Classical Heisenberg spins on the fcc lattice, with J₁, J₂, J₃ and J₅

The infinite fcc lattice consists of the integer points (x, y, z) with x + y + z even, with metric R² = x² + y² + z². Each site has a classical unit vector S in three dimensions, and H = Σ J Sᵢ·Sⱼ, counting each pair once, with couplings labelled by symmetry class.

class | R² | example | pairs per site
1 | 2 | (0,0,0) to (1,1,0) | 6
2 | 4 | (0,0,0) to (2,0,0) | 3
3 | 6 | (0,0,0) to (2,1,1) | 12
5 | 10 | (0,0,0) to (3,1,0) | 12

Bound the ground-state energy per site, E₀, for (J₁, J₂, J₃, J₅) = (10, −5, −6, −1), (5, 2, −3, −3), (−8, −1, 2, 2) and (−6, 4, 3, −4).

Decimal bounds are rounded outwards (lower ones down, upper ones up). The field that saturates the spins is rounded up, and gaps come from the printed bounds.

The Luttinger–Tisza method relaxes |S| = 1 on every site to ⟨|S|²⟩ = 1 on average. The energy is then a quadratic form in Fourier modes, so E₀ ≥ min λ(k), where λ is Λ = ½ Σ J e^(ik·r), summed over the separations r. Here k·r = ux + vy + wz.
Λ = 2J₁(cos u cos v + cos u cos w + cos v cos w) + J₂(cos 2u + cos 2v + cos 2w) + 4J₃(cos 2u cos v cos w + cos u cos 2v cos w + cos u cos v cos 2w) + 2J₅(cos 3u cos v + cos 3u cos w + cos u cos 3v + cos u cos 3w + cos 3v cos w + cos v cos 3w)

Symmetric points of the zone give:
k₁ = (0°, 0°, 0°): 6J₁ + 3J₂ + 12J₃ + 12J₅
k₂ = (180°, 0°, 0°): 3J₂ − 2J₁ − 4J₃ − 4J₅
k₃ = (180°, 90°, 0°): J₂ + 4J₃ − 2J₁ − 4J₅
k₄ = (90°, 90°, 90°): −3J₂

For (10, −5, −6, −1), in terms of each class's mean C = ⟨Sᵢ·Sⱼ⟩, the energy per site is E = 60C₁ − 15C₂ − 72C₃ − 12C₅ ≥ −159. A squared sum of the spins a, b, c, … of a cluster is never negative, and averaging it over the cluster's symmetry images constrains these means. Brackets give the classes of its pairs. Elaborate squares can do better than simple ones, but are listed only where they match the best bound from λ.
On the tetrahedron a (0,−1,−1), b (2,0,0), c (1,1,0), d (1,0,1) [bc, bd, cd in class 1; ab, ac, ad in 3], L₁ = ⟨|b + c + d − 2a|²⟩ = 7 + 6C₁ − 12C₃ ≥ 0.
On the sites of L₁, ⟨|b + c + d − a|²⟩ = 4 + 6C₁ − 6C₃, so L₂ = 2 + 3C₁ − 3C₃ ≥ 0.
On the rectangle a (0,0,0), b (2,0,0), c (0,1,1), d (2,1,1) [ac, bd in 1; ab, cd in 2; ad, bc in 3], ⟨|b + d − a − c|²⟩ = 4 + 4C₁ − 4C₂ − 4C₃, so L₃ = 1 + C₁ − C₂ − C₃ ≥ 0.
On a (0,0,0), b (2,0,0), c (−1,1,0), d (0,1,1), e (2,1,1) [ac, ad, be, cd in 1; ab, de in 2; ae, bd in 3; bc, ce in 5], L₄ = ⟨|a − b + c + d − e|²⟩ = 5 + 8C₁ − 4C₂ − 4C₃ − 4C₅ ≥ 0. So E + 52 = 4L₁ + 3L₂ + 3L₃ + 3L₄ ≥ 0.
In floating point, λ = −39, −7, −45, 15 at the symmetric points. The least found is −45, at k₃. A grid of N steps along each reciprocal period misses at most B(2π/N)²/8, where B sums bounds on Λ's second derivatives in those phases. With B = 549, the grids N = 8, 64, 8192 (refined only where needed, in interval arithmetic) each have the least λ = −45, and so prove E₀ ≥ −87.4, −45.67, −45.0001, in 0.4 s.
Coplanar spins at azimuth k·r on the site at r, with k = (180°, 90°, 0°), all at polar angle 90° (as whenever none is given), have C = (−1/3, 1/3, 1/3, −1/3) and E = −45. So −45.0001 ≤ E₀ ≤ −45. Relative to the size of the upper bound, the gaps were 253% (bonds), 16% (squares) and 0.00022% (Luttinger–Tisza, all from the grid and rounding). The lower bound used only ⟨|S|²⟩ = 1, so it holds for every mode. The uniform mode has eigenvalue −39, so at magnetization M, E ≥ −45.0001 + 6.0001M², and a field h ≥ 12.01, which adds −hM, saturates the spins.

For (5, 2, −3, −3), E = 30C₁ + 6C₂ − 36C₃ − 36C₅ ≥ −108.
On the tetrahedron a (0,0,0), b (3,1,0), c (3,0,1), d (0,1,1) [ad, bc in 1; ab, ac, bd, cd in 5], ⟨|a − b − c + d|²⟩ = 4 + 4C₁ − 8C₅, so L₅ = 1 + C₁ − 2C₅ ≥ 0.
On the tetrahedron a (2,1,−1), b (0,0,0), c (0,2,0), d (2,1,1) [ad, bc in 2; ab, ac, bd, cd in 3], ⟨|b + c − a − d|²⟩ = 4 + 4C₂ − 8C₃, so L₆ = 1 + C₂ − 2C₃ ≥ 0.
On the parallelogram a (2,0,0), b (1,1,0), c (0,−1,1), d (−1,0,1) [ab, cd in 1; ac, bc, bd in 3; ad in 5], ⟨|a + b − c − d|²⟩ = 4 + 4C₁ − 6C₃ − 2C₅, so L₇ = 2 + 2C₁ − 3C₃ − C₅ ≥ 0. So E + 36 = 14L₅ + 6L₆ + 8L₇ ≥ 0.
Here λ = −36, 20, −8, −6 at the symmetric points. The least found is −36, at k₁.
Collinear spins with k = (0°, 0°, 0°) have C = (1, 1, 1, 1) and E = −36. So E₀ = −36. The gaps were 200% (bonds) and 0 (squares).

For (−8, −1, 2, 2), E = −48C₁ − 3C₂ + 24C₃ + 24C₅ ≥ −99.
On a (2,1,−1), b (0,0,0), c (1,1,0), d (0,2,0), e (2,1,1) [ac, bc, cd, ce in 1; ae, bd in 2; ab, ad, be, de in 3], ⟨|a + b − 2c + d + e|²⟩ = 8 − 16C₁ + 4C₂ + 8C₃, so L₈ = 2 − 4C₁ + C₂ + 2C₃ ≥ 0.
On the tetrahedron a (−2,0,0), b (0,0,0), c (1,1,0), d (0,−1,1) [bc, bd in 1; ab in 2; ad, cd in 3; ac in 5], ⟨|a − b + c + d|²⟩ = 4 − 4C₁ − 2C₂ + 4C₃ + 2C₅, so L₉ = 2 − 2C₁ − C₂ + 2C₃ + C₅ ≥ 0.
On a (0,1,−1), b (1,−1,0), c (−2,0,0), d (0,0,0), e (0,1,1) [ad, bd, de in 1; ae, cd in 2; ab, ac, be, ce in 3; bc in 5], L₁₀ = ⟨|a + b + c − d + e|²⟩ = 5 − 6C₁ + 8C₃ + 2C₅ ≥ 0.
On a (0,0,0), b (1,1,0), c (3,1,0), d (0,2,0) [ab, bd in 1; ad, bc in 2; ac, cd in 5], ⟨|a − b + c + d|²⟩ = 4 − 4C₁ + 4C₅, so L₁₁ = 1 − C₁ + C₅ ≥ 0. So E + 159/4 = 4L₈ + 7L₉ + (1/4)L₁₀ + (33/2)L₁₁ ≥ 0.
Here λ = −3, −3, 15, 3 at the symmetric points. A numerical search suggests the line k = (q, q, q). Along it, with t = cos 2q, λ = 36t² − 3t − 36, which is least at t = 1/24, where it is −577/16. The least found is −36.0625, at k = (43.8°, 43.8°, 43.8°). With B = 369, the grids N = 8, 64, 8192 have the least λ = −36, −36, −36.0625, and so prove E₀ ≥ −64.5, −36.45, −36.0626, in 0.4 s.
Coplanar spins with k = (43.8°, 43.8°, 43.8°) have C = (0.5209378, 0.0418757, 0.0218146, −0.4773086) and E ≤ −36.0624. So −36.0626 ≤ E₀ ≤ −36.0624. The gaps were 175% (bonds), 10% (squares) and 0.00055% (Luttinger–Tisza, all from the grid and rounding).

For (−6, 4, 3, −4), E = −36C₁ + 12C₂ + 36C₃ − 48C₅ ≥ −132.
On the tetrahedron a (0,0,0), b (3,1,0), c (0,2,0), d (2,1,1) [bd in 1; ac in 2; ad, cd in 3; ab, bc in 5], L₁₂ = ⟨|a − 2b + c + d|²⟩ = 7 − 4C₁ + 2C₂ + 4C₃ − 8C₅ ≥ 0.
On the sites of L₁₂, ⟨|a − b + c + d|²⟩ = 4 − 2C₁ + 2C₂ + 4C₃ − 4C₅, so L₁₃ = 2 − C₁ + C₂ + 2C₃ − 2C₅ ≥ 0.
On the tetrahedron a (0,0,0), b (1,1,0), c (−1,0,1), d (2,1,1) [ab, ac, bd in 1; ad, bc in 3; cd in 5], ⟨|a − b − c + d|²⟩ = 4 − 6C₁ + 4C₃ − 2C₅, so L₁₄ = 2 − 3C₁ + 2C₃ − C₅ ≥ 0. So E + 195/4 = (3/2)L₅ + (15/4)L₁₂ + (9/2)L₁₃ + 6L₁₄ ≥ 0.
Here λ = −36, 28, 44, −12 at the symmetric points. A numerical search suggests the line k = (q, 0, 0). Along it, with t = cos q, λ = −64t³ + 32t² + 32t − 36, which is least at t = −0.2743. The least found is −41.0490, at k = (105.9°, 0°, 0°). With B = 612, the grids N = 8, 64, 8192 have the least λ = −36, −41.0271, −41.0490, and so prove E₀ ≥ −83.2, −41.77, −41.0491, in 0.2 s.
Coplanar spins with k = (105.9°, 0°, 0°) have C = (0.150694, 0.383369, −0.465937, 0.488557) and E ≤ −41.0490. So −41.0491 ≤ E₀ ≤ −41.0490. The gaps were 222% (bonds), 19% (squares) and 0.00024% (Luttinger–Tisza, all from the grid and rounding).